Saturation field of competing exchange on a bond-depleted body-centred cubic lattice, J = (1, 1, −1, 1)

Spins 1/2 sit on an infinite body-centred cubic lattice with 1/4 of its bonds removed. Its 3D cell has four sites (A1 to A4), and A3(0,1,0) is A3 shifted by (0,1,0) cells. Each cell's twelve bonds form four symmetry classes:
class 1, J₁ = 1: A1–A3, A1–A3(0,1,0), A2–A4, A2–A4(0,1,0) (making chains)
class 2, J₂ = 1: A1–A2, A1–A2(1,0,0), A3–A4, A3–A4(1,0,0) (making chains)
class 3, J₃ = −1: A1–A4(−1,1,1), A2–A3(−1,0,−1) (making dimers)
class 4, J₄ = 1: A1–A4(0,1,1), A2–A3(0,0,−1) (making dimers)
H = Σ J Sᵢ·Sⱼ − h Σ Sᶻᵢ counts each bond once, with ħ = 1. Bound h*, the least h at which the fully polarized state is a ground state.

Bounds are rounded outwards (lower ones down, upper ones up). Gaps come from the printed bounds.

Let p₁, p₂, p₃, p₄ average the singlet projector Π = 1/4 − S·S by class, and n average ν = 1/2 − Sᶻ. A cell's energy exceeds the polarized state's by −4p₁ − 4p₂ + 2p₃ − 2p₄ + 4hn. Since 0 ≤ Πᵢⱼ ≤ νᵢ + νⱼ, and the antiferromagnetic couplings sum to 5 at A1, h* ≤ 5.

Give a magnon, or one flipped spin, the amplitudes u = 1, −1, −1, 1 on A1, A2, A3, A4 in every cell. A bond's Π is then (Δu)²/2, and by class Σ(Δu)² is 4 × 2² = 16, 4 × 2² = 16, 0 and 0. So h* ≥ (16 + 16)/(2 × 4) = 4.

This optimized state lies below the polarized one for h under its entry, by interval arithmetic.
state | h* ≥
one magnon, with Bloch phases (110°, 0°, −125°) per cell | 4.309
A search for compact bound states of two, three or four magnons found none that beats one magnon.

Spread the coefficients of −4p₁ − 4p₂ + 2p₃ − 2p₄ + 4hn over a cluster to make an operator W, perhaps with added terms whose weights cancel over equivalent places. If W ≥ 0, then summing its symmetry copies shows that no state lies below the polarized one, so h* ≤ h. Here are two of 38 clusters tried with tuned weights, each the best trade-off of bound and simplicity in its size range:
I, a hexagon with two of its 20 neighbours: A1, A3, A2(0,0,1), A3(−1,0,0), A2(−1,0,1), A4(−1,1,1), A4, A1(−1,0,1)
II, a hexagon with four of its 20 neighbours: A1, A3, A2(0,0,1), A3(−1,0,0), A2(−1,0,1), A4(−1,1,1), A1(−1,0,0), A4(0,1,1), A4, A1(−1,0,1)
The table has the best h at which a search by Newton's method certified each, to 0.001, with the number of free weights in brackets.
cluster | sites | equal weights | tuned weights | added pair terms | added three-site terms | gap relative to 4.309 | seconds
I | 8 | 5.562 | 4.340 (5) | 4.328 (9) | 4.328 (13) | 0.44% | 2
II | 10 | 4.768 | 4.326 (8) | 4.313 (24) | 4.310 (84) | 0.023% | 3

At h = 4.33, number the sites of II from 1 to 10 and share out these weights evenly:
Π, class 1, total −4: −2.9 over 1–2, 5–6; −1.1 over 3–8, 4–7
Π, class 2, total −4: −1.98 over 2–9, 5–10; −2.02 over 3–10, 4–9
Π, class 3, total 2: 0.59 over 1–6; 1.41 over 3–4
Π, class 4, total −2: 0.13 over 1–8, 6–7; −2.13 over 2–3, 4–5
ν, total 17.32: 2.54 over 1, 6; 6.36 over 2, 5; 4.23 over 3, 4; 0.95 over 7, 8; 3.24 over 9, 10
With 1 to 6 flipped spins, W's lowest levels are 0.0020, 0.0030, 0.21, 0.38, 1.0, 1.7, and no other sector of flipped spins goes below the least of them. Interval Cholesky factorization proves W ≥ 0.0019 outside the polarized state, where it vanishes, so h* ≤ 4.33. The table's 4.326 comes from a separate certificate at that h, with the weights tuned to seven decimals.

The best upper bound is the table's entry for II with added three-site terms, whose certificate isn't printed. So 4.309 ≤ h* ≤ 4.310. The two sides are only 0.001 apart.